Two-sided bounds for a Dirac particle in the exponential well

In the continuum in two dimensions (ħ = c = 1, unit mass), the radial Dirac equations are G′ + κG/r = (1 + E − V)F and F′ − κF/r = (1 − E + V)G, with V = −3e^(−0.4r). Bound the lowest level above −1 for κ = −1/2, κ = −3/2 and κ = 1/2. Errors are relative to the binding energy 1 − E.

Bounds are rounded outwards (lower ones down, upper ones up). Errors come from the printed numbers.

Eliminating F shows that Q = ∫[(G′ + κG/r)²/(1 + E − V) + (1 − E + V)G²] dr vanishes on an eigenfunction. Its denominator is positive for E > −1, as V ≤ 0. Completing the square with any guess y(r) for −F/G gives Q ≥ ∫(1 + y²)(L − E)G² dr, where L = V + (1 − y² + y′ − 2κy/r)/(1 + y²). So E ≥ inf L. Since Q falls as E rises, any G with Q < 0 at a trial energy under 1 puts a level below it (Talman's minimax). Averages are taken in G². From a simple start, and with coefficients from convex optimization, each step adds the term that does best and can be rounded and proved in interval arithmetic, with near ties going to the shorter formula. A few of the others, picked by rank, are compared with it, using unrounded and uncertified optima. The tables give L at a few radii, the lower bound's error, and the time to round and prove it. Errors are measured from the middle of a validated node count's interval.

Take κ = −1/2.
1. With y = 0.03 + 0.523r e^(−0.2r), y′ + y/r = 0.03/r + 0.1046(10 − r)e^(−0.2r) and L ≥ −0.7, tightest at r ≈ 0.31 and 1.3.
2. Adding r/√(4 + r²) removes 68% of the error. That gain would be 51% as large with r/(0.25 + r²) and 21% with 1/(0.5 + r). With y = 0.012 + 1.16r e^(−0.2r) − 1.1214r/√(4 + r²), y′ + y/r = 0.012/r + 0.232(10 − r)e^(−0.2r) − 1.1214(8 + r²)/(4 + r²)^(3/2) and L ≥ −0.6884, tightest at r ≈ 0.40 and 1.8.
3. Adding 1/(0.5 + r) removes 50% of the error. That gain would be 98% as large with e^(−0.5r) and 66% with r/(5 + r). With y = 0.03 + 1.15r e^(−0.2r) − 1.1254r/√(4 + r²) − 0.0143/(0.5 + r), y′ + y/r = 0.03/r + 0.23(10 − r)e^(−0.2r) − 1.1254(8 + r²)/(4 + r²)^(3/2) − 0.0286/(r(1 + 2r)²) and L ≥ −0.6857, tightest at r ≈ 0.71 and 1.7.
4. Adding r/(5 + r) removes 45% of the error. That gain would be 36% as large with e^(−0.2r) and 9.3% with e^(−20r). With y = 0.076 + 0.23r e^(−0.2r) − 0.5r/√(4 + r²) − 0.038/(0.5 + r) + 2.6645r/(5 + r), y′ + y/r = 0.076/r + 0.046(10 − r)e^(−0.2r) − 0.5(8 + r²)/(4 + r²)^(3/2) − 0.076/(r(1 + 2r)²) + 2.6645(10 + r)/(5 + r)² and L ≥ −0.6845, tightest at r ≈ 0.41 and 1.6.
A node count gives −0.683046 < E < −0.683045.
step | L(0.1) | L(0.41) | L(0.9) | L(1.6) | L(3) | error | time
1 | −0.589 | −0.696 | −0.694 | −0.693 | −0.559 | 1.0% | 80 ms
2 | −0.6454 | −0.6883 | −0.6853 | −0.6873 | −0.6453 | 0.32% | 0.2 s
3 | −0.6842 | −0.6842 | −0.6851 | −0.6854 | −0.6396 | 0.16% | 0.4 s
4 | −0.6804 | −0.6845 | −0.6840 | −0.6845 | −0.6570 | 0.086% | 0.6 s
G = √r e^(−r) has ⟨V⟩ = −25/12 ≈ −2.08333 and ⟨1²/(0.351 − V)⟩ ≈ 0.43366, whose sum is below −1.649, so E ≤ −0.649 (2.0%). G = √r e^(−1.51√(r² + 1)) has ⟨V⟩ ≈ −2.1218458 and ⟨(1.51r/√(1 + r²))²/(0.31758 − V)⟩ ≈ 0.4394156, whose sum is below −1.68242, so E ≤ −0.68242 (0.037%). The Schrödinger equation gives about −0.6715, rest mass included, which these bounds exclude even without the node count.

Take κ = −3/2.
1. With y = 0.5, L = V + (0.75 + 1.5/r)/1.25 ≥ −0.27, tightest at r ≈ 1.3.
2. Adding r/(25 + r²) removes 96% of the error. That gain would be 98% as large with r e^(−0.2r). With y = 0.07 + 7.36r/(25 + r²), y′ + 3y/r = 0.21/r + 14.72(50 + r²)/(25 + r²)² and L ≥ −0.062, tightest at r ≈ 0.78 and 2.2.
3. Adding 1/(5 + r) removes 43% of the error. That gain would be 87% as large with r e^(−5r). With y = 1.05 + 3.5r/(25 + r²) − 4.988/(5 + r), y′ + 3y/r = 3.15/r + 7(50 + r²)/(25 + r²)² − 4.988(15 + 2r)/(r(5 + r)²) and L ≥ −0.058, tightest at r ≈ 0.83 and 2.1.
A node count gives −0.052725 < E < −0.052724.
step | L(0.4) | L(0.94) | L(1.6) | L(2.4) | L(4) | error | time
1 | 1.04 | −0.18 | −0.23 | −0.05 | 0.29 | 21% | 10 ms
2 | 0.0102 | −0.0597 | −0.0565 | −0.0604 | 0.0170 | 0.88% | 0.1 s
3 | −0.0012 | −0.0575 | −0.0562 | −0.0565 | −0.0135 | 0.50% | 0.2 s
G = r^(3/2) e^(−1.2r) has ⟨V⟩ = −3888/2401 ≈ −1.61933 and ⟨1.2²/(0.961 − V)⟩ ≈ 0.57914, whose sum is below −1.039, so E ≤ −0.039 (1.3%). G = r^(3/2) e^(−1.56√(r² + 1.44)) has ⟨V⟩ ≈ −1.6439686 and ⟨(1.56r/√(1.44 + r²))²/(0.94769 − V)⟩ ≈ 0.5916531, whose sum is below −1.05231, so E ≤ −0.05231 (0.039%).

Take κ = 1/2.
1. With y = −0.55/r + 0.3, y′ − y/r = 1.1/r² − 0.3/r and L ≥ −0.41, tightest at r ≈ 1.2.
2. Adding r/(25 + r²) removes 96% of the error. That gain would be 98% as large with r e^(−0.2r). With y = −0.525/r − 0.05 + 7.07r/(25 + r²), y′ − y/r = 1.05/r² + 0.05/r − 14.14r²/(25 + r²)² and L ≥ −0.1938, tightest at r ≈ 0.79 and 2.0.
3. Adding r/(5 + r) removes 48% of the error. That gain would be 73% as large with e^(−0.2r). With y = −0.5247/r − 0.08 + 2.22r/(25 + r²) + 1.29r/(5 + r), y′ − y/r = 1.0494/r² + 0.08/r − 4.44r²/(25 + r²)² − 1.29r/(5 + r)² and L ≥ −0.189, tightest at r ≈ 0.66 and 2.0.
A node count gives −0.183867 < E < −0.183866.
step | L(0.2) | L(0.67) | L(1.3) | L(2.2) | L(4) | error | time
1 | 0.23 | −0.15 | −0.40 | −0.16 | 0.34 | 19% | 80 ms
2 | −0.1420 | −0.1916 | −0.1885 | −0.1926 | −0.061 | 0.84% | 0.2 s
3 | −0.1684 | −0.1889 | −0.1849 | −0.1878 | −0.1228 | 0.43% | 0.3 s
G = r^(3/2) e^(−1.3r) has ⟨V⟩ = −28561/16875 ≈ −1.69250 and ⟨(2/r − 1.3)²/(0.829 − V)⟩ ≈ 0.52042, whose sum is below −1.171, so E ≤ −0.171 (1.1%). G = r^(3/2) e^(−1.49√(r² + 0.64)) has ⟨V⟩ ≈ −1.6911887 and ⟨(2/r − 1.49r/√(0.64 + r²))²/(0.81627 − V)⟩ ≈ 0.5074575, whose sum is below −1.18373, so E ≤ −0.18373 (0.012%).

Without the node counts, the best bounds above put E(−3/2) − E(−1/2) between 0.6244 and 0.6322, and E(1/2) − E(−3/2) between −0.137 and −0.125, which fixes the sign of this spin–orbit splitting.